Is there a complete gap above band 3 of a hexagonal lattice with plane group p6?

An atom in the infinite continuum has H = −∇² + V with

V = −2 [cos x + cos y + cos(x − y)] − 0.8 [cos 2x + cos 2y + cos(2x − 2y)] + 0.6 [cos(3x − y) + cos(2x − 3y) + cos(x + 2y)].

The coordinates are the phases bᵢ·r of the cell's reciprocal basis, so ∇² = ∂x² + ∂x∂y + ∂y², with energies in units of ħ²b₁²/2m. Reciprocal vectors G = (h, j) have integer entries, and |G|² = h² + hj + j². Bound Δ = min E₄(k) − max E₃(k), over the whole Brillouin zone of the primitive cell.

Bounds are rounded outwards (lower ones down, upper ones up), and squared distances are rounded up. Percentages and bounds on Δ come from the printed numbers, unless marked “before rounding” or “by slope”.

Term by term V ≥ −(2×3 + 0.8×3 + 0.6×3) = −10.2, and subdividing the cell proves V ≥ v = −6.61. Treated as separate oscillators (uncertified), the wells give Δ ≈ 1.7.

well at (in units of π) | per primitive cell | V | curvatures κ | quanta √(2κ) | lowest level
(0, 0) | 1 | −6.60 | 1.50, 1.50 | 1.73, 1.73 | −4.87
(0, 1) | 3 | −1.00 | 1.51, 10.3 | 1.74, 4.54 | 2.14

Symmetry and time reversal leave 1/6 of the zone, a triangle with corners Γ = (0, 0), K′ = (2/3, −1/3) and K = (1/3, 1/3), where |k|² ≤ 1/3. Plane waves up to a cutoff give upper bounds. On the rest H(k) ≥ d(G) = (|G| − |k|max)² − 6.61. If every d exceeds 0.6, subtracting Σ V|G⟩⟨G|V/(d − 0.6) over them (Schur) gives a lower matrix, whose levels below 0.6 are lower bounds at every k. Where a coarse search puts the edges, the two matrices give:

G² up to | waves | least d | E₃ at Γ | E₄ at Γ
3 | 13 | (√4 − 0.577)² − 6.61 ≈ −4.6 | ≤ −0.68, no lower bound | ≤ 1.06, no lower bound
4 | 19 | (√7 − 0.577)² − 6.61 ≈ −2.3 | ≤ −1.38, no lower bound | ≤ 1.02, no lower bound
13 | 55 | (√16 − 0.577)² − 6.61 ≈ 5.1 | [−1.8404, −1.8343] | [0.351, 0.365]
27 | 97 | (√28 − 0.577)² − 6.61 ≈ 15.6 | [−1.83600, −1.83582] | [0.36046, 0.36069]

With 97 waves, the symmetry points and corners show that Δ ≤ 0.37 + 1.84 = 2.21:

k | levels for V = 0 | lower bands, roughly | E₃ | E₄
Γ | 0, 1 (×6) | −4.3, −1.8 | [−1.84, −1.83] | [0.36, 0.37]
M = (1/2, 0) | 1/4 (×2), 3/4 (×2) | −4.3, −1.8 | [−1.84, −1.83] | [0.42, 0.43]
K′ | 1/3 (×3), 4/3 (×3) | −4.3, −1.8 | [−1.84, −1.83] | [0.46, 0.47]

In between, use that H(k) − |k|² is affine in k. Cut the domain into six cells and freeze the three lowest states of each centre. Their top Ritz value is at least E₃ and convex in k, so the corners prove E₃ ≤ −1.77:

corners | top Ritz value there
Γ, (1/3, −1/6), (1/6, 1/6) | −1.77, −1.78, −1.78
(1/6, 1/6), (1/3, −1/6), (1/3, 1/12) | −1.80, −1.77, −1.82
(1/6, 1/6), (1/3, 1/12), K | −1.80, −1.81, −1.77
(1/3, −1/6), (1/2, 0), (1/3, 1/12) | −1.77, −1.80, −1.81
(1/3, −1/6), K′, (1/2, 0) | −1.78, −1.78, −1.78
(1/3, 1/12), (1/2, 0), K | −1.82, −1.80, −1.77

For E₄, cut the domain afresh, and in each cell add to the lower matrix a large multiple of the projector on the centre's three lowest states. That has rank three, so the least eigenvalue μ is still at most E₄. For any point c, μ − |k − c|² is concave in k, so its least value at the corners bounds the whole cell. With rounded entries this gives E₄ ≥ 0.31:

corners | μ there | c | squared distance to c | least difference
Γ, (1/3, −1/6), (1/6, 1/6) | 0.32, 0.38, 0.38 | (0.05, 0) | 0.01, 0.07, 0.07 | 0.31
(1/6, 1/6), (1/3, −1/6), (1/3, 1/12) | 0.38, 0.36, 0.41 | (0.27, −0.04) | 0.04, 0.02, 0.03 | 0.34
(1/6, 1/6), (1/3, 1/12), K | 0.39, 0.40, 0.43 | (0.21, 0.21) | 0.01, 0.02, 0.05 | 0.38
(1/3, −1/6), (1/2, 0), (1/3, 1/12) | 0.36, 0.42, 0.40 | (0.34, −0.12) | 0.01, 0.06, 0.05 | 0.35
(1/3, −1/6), K′, (1/2, 0) | 0.38, 0.43, 0.38 | (0.42, −0.08) | 0.03, 0.07, 0.02 | 0.35
(1/3, 1/12), (1/2, 0), K | 0.41, 0.39, 0.42 | (0.45, 0.11) | 0.02, 0.01, 0.04 | 0.38

Conversely, E₃ ≥ −1.83600 at Γ and E₄ ≤ 0.36069 there too, so Δ ≤ 2.19669. The slack is the distance to that, as a share of its size. Now bisect the worst cell repeatedly, each half keeping its parent's bound if that is better. Here the corner values and distances aren't rounded. For comparison, the last column uses only that √(E + 6.61) has slope at most 1 in k, with at least as many cells.

cells | max E₃ ≤ | min E₄ ≥ | Δ ≥ | slack | time | Δ ≥, by slope
1 + 1 | −1.61 | 0.14 | 1.75 | 20% | 8 ms | −0.98
6 + 6 | −1.776 | 0.325 | 2.101 | 4.4% | 56 ms | 0.56
24 + 24 | −1.820 | 0.360 | 2.180 | 0.76% | 0.2 s | 1.37
100 + 24 | −1.8322 | 0.3604 | 2.1926 | 0.19% | 0.5 s | 1.78
400 + 24 | −1.83529 | 0.36046 | 2.19575 | 0.043% | 1.7 s | 2.00
1600 + 24 | −1.83582 | 0.36046 | 2.19628 | 0.019% | 5.4 s | 2.11

So 2.19628 ≤ Δ ≤ 2.19669, and the gap is complete. Before rounding, the cutoff's uncertainty in the two levels behind the upper bound makes up nearly all of this interval. Discarding the cells whose bounds rule them out puts the minimum within 0.073 of Γ, up to symmetry. The oscillator estimate is about 0.77 times the gap.

The same proof at other depths gives:

V scaled by | max E₃ | min E₄ | Δ
0.25 | [0.68, 0.69] | [0.72, 0.73] | [0.03, 0.05]
0.5 | [0.04, 0.06] | [0.76, 0.77] | [0.70, 0.73]
0.75 | [−0.83, −0.81] | [0.69, 0.70] | [1.50, 1.53]
1 | [−1.83600, −1.83582] | [0.36046, 0.36069] | [2.19628, 2.19669]